Frustrating spins 1/2 on a 10-site fragment of the face-centred cubic lattice

All 10 sites have spin s = 1/2. H = Σ J Sᵢ·Sⱼ over 15 bonds:
J = 1 on 1–3, 1–4, 2–7, 2–8, 3–5, 3–9, 4–6, 4–9, 5–7, 6–8, 7–10, 8–10
J = x on 3–4, 5–6, 7–8
As x rises from 0, bound the first point x* at which the ground state's total spin changes.

Bounds are rounded outwards (lower ones down, upper ones up), and the intercepts and slopes of the states' lines are rounded up. Percentages come from the printed bounds.

Write H = A + xB. For x ≤ 0, Lieb–Mattis applies to the sublattices {1,2,5,6,9,10} and {3,4,7,8}, of spins 6×1/2 = 3 and 4×1/2 = 2, so S = 1. Let E be the lowest energy with S = 1, and F that of the other 5 sectors. Certified diagonalization (<0.1 s) gives, at x = 0:
S | multiplets | energy ≥ | slope ⟨B⟩ ≤
0 | 42 | −4.246 | −0.254
1 | 90 | −4.807 | 0.614
2 | 75 | −3.564 | 0.585
3 | 35 | −1.809 | 0.713
4 | 9 | 0.499 | 0.751
The one sector left out has energy ≥ 2.999.

Split B into solvable pieces:
  S₃·S₄ ≥ −(1/2)×(1/2 + 1) = −0.75; likewise S₇·S₈
  S₅·S₆ ≥ −(1/2)×(1/2 + 1) = −0.75
So B ≥ −2×0.75 − 0.75 = −2.25. By Weyl, F ≥ −4.246 − 2.25x while E's state at x = 0 gives E ≤ −4.806 + 0.614x, so x* ≥ 0.56/2.864 ≥ 0.195.

E and F are concave, so they lie above their chords and below their states' lines ⟨A⟩ + x⟨B⟩. The spin holds while one of E's lines is under F's chords, and has changed once one of F's lines is under E's chords. A coarse scan first finds the spin changed at x = 1, so start there.
x = 1: E ≥ −4.397 with line −4.417 + 0.022x, and F ≥ −4.506 (S = 0) with line −4.233 − 0.271x.
  −4.806 + 0.614x minus F's chord is −0.56 at 0 and 0.314 at 1, so x* ≥ 1×0.56/0.874 ≥ 0.64.
  −4.233 − 0.271x minus E's chord is 0.574 at 0 and −0.107 at 1, so x* ≤ 1×0.574/0.681 ≤ 0.85.
x = 0.7: E ≥ −4.454 with line −4.683 + 0.33x, and F ≥ −4.426 (S = 0) with line −4.242 − 0.261x.
  [0, 0.7] is safe: at worst, at 0.7, −4.452 < −4.426.
  −4.683 + 0.33x minus F's chord is −0.026 at 0.7 and 0.153 at 1, so x* ≥ 0.7 + 0.3×0.026/0.179 ≥ 0.743.
  −4.242 − 0.261x minus E's chord is 0.0293 at 0.7 and −0.106 at 1, so x* ≤ 0.7 + 0.3×0.0293/0.1353 ≤ 0.765.
x = 0.78: E ≥ −4.4293 with line −4.6341 + 0.2626x, and F ≥ −4.4465 (S = 0) with line −4.2407 − 0.2637x.
  −4.6341 + 0.2626x minus F's chord is −0.02428 at 0.7 and 0.017228 at 0.78, so x* ≥ 0.7 + 0.08×0.02428/0.041508 ≥ 0.7467.
  −4.2407 − 0.2637x minus E's chord is 0.02871 at 0.7 and −0.017086 at 0.78, so x* ≤ 0.7 + 0.08×0.02871/0.045796 ≤ 0.7502.
x = 0.748: E ≥ −4.4382 with line −4.6556 + 0.2908x, and F ≥ −4.4381 (S = 0) with line −4.2413 − 0.2629x.
  −4.6556 + 0.2908x minus F's chord is −0.02604 at 0.7 and 0.0000184 at 0.748, so x* ≥ 0.7 + 0.048×0.02604/0.0260584 ≥ 0.7479.
  −4.2413 − 0.2629x minus E's chord is 0.0002508 at 0.748 and −0.017062 at 0.78, so x* ≤ 0.748 + 0.032×0.0002508/0.0173128 ≤ 0.7485.

So 0.7479 ≤ x* ≤ 0.7485. The width is 0.080% of the lower end, and Weyl's bound reached 26% of that end. To first order in x, S = 0 would cross at (−4.246 + 4.807)/(0.614 + 0.254) ≈ 0.646. Classical spins start to cant near 0.500. Further diagonalization finds a ground state with S = 0 at x = 0.75, 1, 1.5, 2, 3, 5 and 10.